Local energies for hard-core bosons on a graph of five sites and six bonds

The bonds ⟨ij⟩ are 1–2, 1–3, 2–3, 2–4, 3–4, 3–5. N bosons, at most one to a site, have H = Σ [V nᵢnⱼ − t(bᵢ†bⱼ + bⱼ†bᵢ)]. Enclose the lowest eigenvalue E₀ for
  (a) N = 2; t = 2 on 1–2, 2–4, 3–5 and 1 elsewhere; V = 6 on 1–2, 2–4, 3 on 1–3, 3–4 and 1 elsewhere
  (b) N = 2; t = 2 on 2–3, 3–5 and 1 elsewhere; V = 2 on 1–2, 2–4 and 6 elsewhere
  (c) N = 2; t = 1; V = 4

Bounds are rounded outwards (lower ones down, upper ones up). Percentages come from the rounded numbers as printed.

(a) No off-diagonal element is positive, so by Perron–Frobenius some ground state is nonnegative and has every symmetry. Up to the site permutation (1 4), the amplitudes (with their weights) are ψ₁ on 11000 (2), ψ₂ on 10100 (2), ψ₃ on 10010 (1), ψ₄ on 10001 (2), ψ₅ on 01100 (1), ψ₆ on 01001 (1), ψ₇ on 00101 (1). The weight w counts the configurations that share an amplitude. H is symmetric for the squared norm Σ wψ², and ⟨H⟩ = Σ wψ(Hψ)/Σ wψ². On the amplitudes, H acts as
  (Hψ)₁ = 6ψ₁ − ψ₂ − 2ψ₃ − ψ₅
  (Hψ)₂ = −ψ₁ + 3ψ₂ − ψ₃ − 2ψ₄ − 2ψ₅
  (Hψ)₃ = −4ψ₁ − 2ψ₂
  (Hψ)₄ = −2ψ₂ − 2ψ₆ − ψ₇
  (Hψ)₅ = −2ψ₁ − 4ψ₂ + ψ₅ − 2ψ₆
  (Hψ)₆ = −4ψ₄ − 2ψ₅ − ψ₇
  (Hψ)₇ = −2ψ₄ − ψ₆ + ψ₇
The row sums are 2, −3, −6, −5, −7, −7, −2, so E₀ ≥ −7 (Gershgorin).

For any positive ψ, the lowest level is a weighted average of the entry-by-entry ratios Hψ/ψ, as the overlap of ψ with that nonnegative ground state shows. So the least ratio is a lower bound (Barta), while ⟨H⟩ is an upper bound. ψ = (1, 2, 2, 3, 3, 4, 2) gives Hψ = (−3, −9, −8, −14, −15, −20, −8), with ratios of about −3, −4.5, −4, −4.67, −5, −5, −4. The least gives E₀ ≥ −5, and ⟨H⟩ = (−6 − 36 − 16 − 84 − 45 − 80 − 16)/(2 + 8 + 4 + 18 + 9 + 16 + 4) = −283/61 ≤ −4.6393.

ψ = (4, 9, 8, 14, 15, 20, 9) gives Hψ = (−16, −43, −34, −67, −69, −95, −39), with ratios of about −4, −4.78, −4.25, −4.79, −4.6, −4.75, −4.33. The least gives E₀ ≥ −67/14 ≥ −4.7858, and ⟨H⟩ = (−128 − 774 − 272 − 1876 − 1035 − 1900 − 351)/(32 + 162 + 64 + 392 + 225 + 400 + 81) = −528/113 ≤ −4.6725.

ψ = (13, 33, 26, 53, 54, 75, 32) gives Hψ = (−61, −154, −118, −248, −254, −352, −149), with ratios of about −4.69, −4.67, −4.54, −4.68, −4.70, −4.69, −4.66. The least gives E₀ ≥ −127/27 ≥ −4.7038, and ⟨H⟩ = (−1586 − 10164 − 3068 − 26288 − 13716 − 26400 − 4768)/(338 + 2178 + 676 + 5618 + 2916 + 5625 + 1024) ≤ −4.6797.

Hence −4.7038 ≤ E₀ ≤ −4.6797, a gap of 0.51% of the trial energy's depth below the best unsymmetrized configuration (at 0). Numerically (uncertified) E₀ ≈ −4.6800, so the lower bound has 99% of the slack.

(b) Now
  (Hψ)₁ = 2ψ₁ − 2ψ₂ − ψ₃ − ψ₅
  (Hψ)₂ = −2ψ₁ + 6ψ₂ − ψ₃ − 2ψ₄ − ψ₅
  (Hψ)₃ = −2ψ₁ − 2ψ₂
  (Hψ)₄ = −2ψ₂ − ψ₆ − ψ₇
  (Hψ)₅ = −2ψ₁ − 2ψ₂ + 6ψ₅ − 2ψ₆
  (Hψ)₆ = −2ψ₄ − 2ψ₅ − 2ψ₇
  (Hψ)₇ = −2ψ₄ − 2ψ₆ + 6ψ₇
The row sums are −2, 0, −4, −4, 0, −6, 2, so E₀ ≥ −6.

ψ = (2, 2, 3, 4, 2, 5, 2) gives Hψ = (−5, −5, −8, −11, −6, −16, −6), with ratios of about −2.5, −2.5, −2.67, −2.75, −3, −3.2, −3. The least gives E₀ ≥ −16/5 = −3.2, and ⟨H⟩ = (−20 − 20 − 24 − 88 − 12 − 80 − 12)/(8 + 8 + 9 + 32 + 4 + 25 + 4) = −128/45 ≤ −2.8444.

ψ = (5, 5, 7, 11, 6, 16, 6) gives Hψ = (−13, −15, −20, −32, −16, −46, −18), with ratios of about −2.6, −3, −2.86, −2.91, −2.67, −2.875, −3. The least gives E₀ ≥ −3, and ⟨H⟩ = (−130 − 150 − 140 − 704 − 96 − 736 − 108)/(50 + 50 + 49 + 242 + 36 + 256 + 36) = −2064/719 ≤ −2.8706.

ψ = (25, 27, 36, 61, 32, 88, 34) gives Hψ = (−72, −78, −104, −176, −88, −254, −94), with ratios of about −2.88, −2.89, −2.89, −2.89, −2.75, −2.89, −2.76. The least gives E₀ ≥ −26/9 ≥ −2.8889, and ⟨H⟩ = (−3600 − 4212 − 3744 − 21472 − 2816 − 22352 − 3196)/(1250 + 1458 + 1296 + 7442 + 1024 + 7744 + 1156) ≤ −2.8728.

Hence −2.8889 ≤ E₀ ≤ −2.8728, a gap of 0.56% of the trial energy's depth below the best unsymmetrized configuration (at 0). Numerically E₀ ≈ −2.8730, so the lower bound has 99% of the slack.

(c) Now
  (Hψ)₁ = 4ψ₁ − ψ₂ − ψ₃ − ψ₅
  (Hψ)₂ = −ψ₁ + 4ψ₂ − ψ₃ − ψ₄ − ψ₅
  (Hψ)₃ = −2ψ₁ − 2ψ₂
  (Hψ)₄ = −ψ₂ − ψ₆ − ψ₇
  (Hψ)₅ = −2ψ₁ − 2ψ₂ + 4ψ₅ − ψ₆
  (Hψ)₆ = −2ψ₄ − ψ₅ − ψ₇
  (Hψ)₇ = −2ψ₄ − ψ₆ + 4ψ₇
The row sums are 1, 0, −4, −3, −1, −4, 1, so E₀ ≥ −4.

ψ = (2, 2, 4, 4, 2, 5, 2) gives Hψ = (0, −4, −8, −9, −5, −12, −5), with ratios 0, −2, −2, −2.25, −2.5, −2.4, −2.5. The least gives E₀ ≥ −5/2 = −2.5, and ⟨H⟩ = (−16 − 32 − 72 − 10 − 60 − 10)/(8 + 8 + 16 + 32 + 4 + 25 + 4) = −200/97 ≤ −2.0618.

ψ = (4, 6, 9, 15, 7, 20, 8) gives Hψ = (−6, −11, −20, −34, −12, −45, −18), with ratios of about −1.5, −1.83, −2.22, −2.27, −1.71, −2.25, −2.25. The least gives E₀ ≥ −34/15 ≥ −2.2667, and ⟨H⟩ = (−48 − 132 − 180 − 1020 − 84 − 900 − 144)/(32 + 72 + 81 + 450 + 49 + 400 + 64) = −627/287 ≤ −2.1846.

ψ = (13, 21, 31, 61, 24, 81, 33) gives Hψ = (−24, −45, −68, −135, −53, −179, −71), with ratios of about −1.85, −2.14, −2.19, −2.21, −2.21, −2.21, −2.15. The least gives E₀ ≥ −135/61 ≥ −2.2132, and ⟨H⟩ = (−624 − 1890 − 2108 − 16470 − 1272 − 14499 − 2343)/(338 + 882 + 961 + 7442 + 576 + 6561 + 1089) ≤ −2.1965.

Hence −2.2132 ≤ E₀ ≤ −2.1965, a gap of 0.76% of the trial energy's depth below the best unsymmetrized configuration (at 0). Numerically E₀ ≈ −2.1973, so the lower bound has 95% of the slack.